A Delsarte–Yudin test of an eigenspace embedding of the Sylvester graph as a ground state of exp(−r²) on S⁹

N = 36 classical particles lie on the unit sphere in ℝ¹⁰, and r is the chord between two. The energy E sums exp(−r²) over all 630 pairs, and E₀ is its minimum. The candidate is the vertices of the Sylvester graph, which is distance-regular with intersection array {5, 4, 2; 1, 1, 4}, projected on the eigenspace −1 of its adjacency matrix and normalized.

Bounds are rounded outwards (lower ones down, upper ones up). Unlike other decimals, differences from a bound (also as percentages) use its printed value.

A vertex has 5, 20, 10 others at graph distances 1, 2, 3. The eigenvalue equation for the inner products t_i at distance i reads 5t₁ = −1, 1 + 4t₂ = −t₁, t₁ + 2t₂ + 2t₃ = −t₂, so they are −1/5, −1/5, 2/5. Their squares sum to 18/5 over all vertices, which confirms the dimension 36/(18/5) = 10.

With t = x·y = 1 − r²/2, a pair has f(t) = exp(2t − 2). The zonal polynomials of S⁹ are P₁ = t, P₂ = (10t² − 1)/9, P₃ = (4t³ − t)/3, P₄ = (56t⁴ − 24t² + 1)/33, … Decimals are calculated from unrounded values, and then rounded.
t | partners n | f | P₂ | P₃ | P₄
−1/5 | 25 | 0.090718 | −1/15 | 7/125 | 27/6875
2/5 | 10 | 0.30119 | 1/15 | −6/125 | −293/6875
So E/N = ½ Σ n f = 2.6399. The candidate's structure factors S_k = 1 + Σ n P_k are S₁ = 0, S₂ = 0, S₃ = 48/25, S₄ = 84/125, so it's a 2-design. Any configuration's S_k are sums of squares, and for h = Σ c_k P_k,
2E/N = 36c₀ − h(1) + Σ n (f − h) + Σ_(k≥1) c_k S_k.
A bound needs h ≤ f and c₁, c₂, … ≥ 0.

Interpolating f at its own −1/5, −1/5, 2/5, 2/5 gives Newton coefficients 0.090718, 0.18144, 0.28226, 0.22844, and h = 0.16287 + 0.32404 P₁ + 0.25404 P₂ + 0.17133 P₃. It proves E₀/N ≥ 2.475, and misses the candidate by (c₃S₃)/2 ≈ 0.16.

In an ideal 3-design, the 35 partners would have Σt = −1, Σt² = 13/5, Σt³ = −1. Gauss quadrature puts them at the roots of 125t² + 45t − 8, that is at −0.4905, 0.1305, with weights 8.96, 26.04. Let h touch f nearby. The divided differences of f at −1/2, −1/2, 0, 0 are
order 0: 0.049787, 0.049787, 0.13534, 0.13534
order 1: 0.099574, 0.1711, 0.27067
order 2: 0.14304, 0.19915
order 3: 0.11221
Newton's products expand as
t + 1/2 = 1/2 + P₁
(t + 1/2)² = 7/20 + P₁ + (9/10) P₂
(t + 1/2)²t = 1/10 + (1/2) P₁ + (9/10) P₂ + (3/4) P₃
So h = 0.16086 + 0.29872 P₁ + 0.22973 P₂ + 0.084156 P₃. The slack f − h = (t + 1/2)²t² f⁽⁴⁾(ξ)/24 is nonnegative, like every derivative of f. Hence E₀/N ≥ (36c₀ − h(1))/2 ≈ (36 × 0.16086 − 0.77347)/2, and
2.508 ≤ E₀/N ≤ 2.640.

These bounds differ by 0.132, which is 54% of the 0.244 saved over random positions. Of the slack, 1.9% comes from t = −1/5, 36.5% from t = 2/5 and 61.6% from S₃. The candidate is not a ground state: numerical descent reaches a verified E/N ≤ 2.519, which is below the candidate's E/N by 0.121, or 92% of the gap. So 2.508 ≤ E₀/N ≤ 2.519.

Lower degrees give 2.23 (degree 1, contacts at −0.029) and 2.43 (degree 2, contacts at −1, 0.047).